Bosons with three-body repulsion on the square lattice at fixed chemical potential: moment bootstrap

Each site of the infinite square lattice holds any number of bosons, n = b†b. A site has 4 neighbours.
H = −Σ_⟨ij⟩ (b_i†b_j + h.c.) + 8 Σ n_i(n_i − 1) + (8/3) Σ n_i(n_i − 1)(n_i − 2) − 6 Σ n_i.
Bound e, the lowest energy per site over all particle numbers.

Bounds and proved ranges are rounded outwards (lower ends down, upper ends up). Gaps come from the rounded bounds.

For a first lower bound, dropping (b_i − b_j)†(b_i − b_j) ≥ 0 from every bond leaves 8n(n − 1) + (8/3)n(n − 1)(n − 2) − 10n on each site. For n = 0, 1, 2, … this convex function starts 0, −10, −4, 34, so e ≥ −10.

Trial states give the upper bounds −6.316 from a mean-field product with ⟨n⟩ = 1.00 and |⟨b⟩| = 0.65; −6.420 from a product of clusters of 4 sites. A pair gas starts from n = 1 everywhere, with energy −6. Exciting a bond to the normalized first-order correction to its two sites costs Δ = 16, with matrix element τ = 2. Let ψ be the square root of a distribution that excites disjoint bonds with weight y² each, y = 0.11. As ψ ≥ 0 and no off-diagonal element of H is positive, other hops can be dropped, and a bond that is excited with probability w adds at most w(Δ − 2τ/y). The monomer–dimer recursion gives w ≥ 0.01116. With 2 bonds per site that adds at most −0.454, so e ≤ −6.454.

The bootstrap works with the moments of a large periodic lattice's ground state, which stays a ground state when averaged over the space group, complex conjugation and the global phase. Let 1 be a neighbour of site 0, and average over the choices. Then
e = −6⟨n⟩ + 8⟨b†²b²⟩ + (8/3)⟨b†³b³⟩ − 4⟨b₀†b₁⟩.
Minimizing this under constraints that the ground state obeys gives a lower bound. For any operators O, the matrix ⟨O†O′⟩ is positive (positivity), and ⟨[H, O]⟩ = 0 (stationarity). As no O can lower the energy, the matrix G(O, O′) = ½⟨O†[H, O′] + O′†[H, O]⟩ is positive too (stability). For example,
G(b, b) = 6⟨n⟩ − 16⟨b†²b²⟩ − 8⟨b†³b³⟩ + 4⟨b₀†b₁⟩
G(b†, b†) = −6 + 26⟨n⟩ + 40⟨b†²b²⟩ + 8⟨b†³b³⟩ − 4⟨b₀†b₁⟩
G(n, n) = 4⟨b₀†b₁⟩
G(b², b²) = −4⟨b†²b²⟩ − 48⟨b†³b³⟩ − 16⟨b†⁴b⁴⟩ + 8⟨b₀†²b₀b₁⟩
G(b†b², b†b²) = −10⟨b†²b²⟩ − 74⟨b†³b³⟩ − 56⟨b†⁴b⁴⟩ − 8⟨b†⁵b⁵⟩ + 8⟨b₀†²b₀b₁⟩ + 4⟨b₀†³b₀²b₁⟩
G(b†², b†²) = 8 + 304⟨n⟩ + 484⟨b†²b²⟩ + 176⟨b†³b³⟩ + 16⟨b†⁴b⁴⟩ − 16⟨b₀†b₁⟩ − 8⟨b₀†²b₀b₁⟩
G(b, b†b²) = −10⟨b†²b²⟩ − 32⟨b†³b³⟩ − 8⟨b†⁴b⁴⟩ + 4⟨b₀†²b₀b₁⟩

The first rung is positivity for the operators 1, b₀², b₀³, and b, b† and n on site 0 and its 4 neighbours. Later rungs add stationarity and stability, which grow with the moments in use, and these groups of operators with their adjoints (not counting any that the first rung has):
hops (8 operators): b_i†b_j, n_j on bonds at site 0
far (40 operators): b within three steps
two-step (28 operators): b_i†b_k for two-step paths that contain site 0
cubics (42 operators): b_i, n_i b_i, n_i b_j, b_i†b_j² on the hops' bonds
pairs (17 operators): b_i², b_i b_j there
quartics (25 operators): b_i†²b_i², b_i†²b_i b_j, n_i n_j there
integers: ⟨O†(n₀ − m)(n₀ − m − 1)O′⟩ is positive, for m = 0…3 and O of degree 2 or less
Each dual certificate is checked in interval arithmetic. Its residual is controlled by a priori bounds ⟨b†ᵏbᵏ⟩ ≤ 1.7, 1.1, 0.41, 0.25, … for k = 1, 2, …, which follow from G(bᵏ, bᵏ) ≥ 0.

Each row keeps the earlier constraints. Where there was a choice, the first column shows the gap that each candidate would leave, and the best was taken. Gaps to −6.454 are relative to the size of the best trial state's retained hopping energy, which is 0.812.
gap if added | added | moments | largest matrix | e ≥ | gap | seconds (other candidates excluded)
– | first rung | 9 | 6 | −10.126 | 452% | 0.02
– | stationarity and stability | 17 | 6 | −10.126 | 452% | 0.02
hops 158%, far 452%, two-step 268%, cubics 98%, pairs 452%, quartics 398%, integers 437% | cubics | 58 | 26 | −7.251 | 98% | 0.03
hops 67%, far 90%, two-step 81%, pairs 98%, quartics 76%, integers 90% | hops | 86 | 26 | −7.001 | 67% | 0.07
far 59%, two-step 63%, pairs 67%, quartics 62%, integers 66% | far | 146 | 46 | −6.933 | 59% | 0.1
two-step 50%, pairs 59%, quartics 50%, integers 57% | quartics | 209 | 46 | −6.860 | 50% | 0.2
two-step 40%, pairs 49%, integers 46% | two-step | 353 | 67 | −6.780 | 40% | 0.5
pairs 39%, integers 40% | pairs | 358 | 67 | −6.774 | 39% | 0.4
– | integers | 370 | 67 | −6.764 | 38% | 0.5
The last rung has 16 stationarity equations. Its gap is 54% without hops, 51% without cubics, 50% without far, 49% without stability, 45% without quartics, 45% without two-step, 40% without pairs, 39% without integers and 39% without stationarity.

Some optimal moments of the first and last rungs follow. They are uncertified, and quantities at an optimum use their unrounded values. Extremizing a moment on the last rung, with the energy held below the best trial state's, proves a range for it. A dash marks a first-rung moment that isn't in e.
moment | first rung | last rung | proved range
⟨n⟩ | 1.12 | 1.01 | 0.86 to 1.16
⟨b†²b²⟩ | 0.14 | 0.17 | 0.03 to 0.42
⟨b₀†b₁⟩ | 1.12 | 0.50 | 0.19 to 0.75
⟨n₀n₁⟩ | – | 1.00 | 0.69 to 1.31
⟨b†³b³⟩ | 0.000 | 0.001 | −0.001 to 0.047
The bounds leave open whether the density is exactly 1. In all, −6.764 ≤ e ≤ −6.454. Fitted to the last rung's moments, the operator A ≈ b₀ + 2.28n₀b₀ − 0.68 Σ_j b_j + 0.31n₀ Σ_j b_j − 0.28 Σ_j n_j b_j has ⟨A†A⟩ = 0.050 before rounding, against 1.0 for its first term alone, so its square is a nearly tight constraint.

With stationarity, stability, cubics, hops and far added, at other chemical potentials:
coefficient of Σ n | e ≥ | trial state's e | ⟨n⟩
2 | −0.54 | −0.37 | 0.19 to 0.63
−2 | −3.17 | −2.76 | 0.57 to 1.05
−10 | −11.52 | −10.71 | 0.96 to 1.54
−14 | −16.99 | −15.84 | 1.12 to 1.78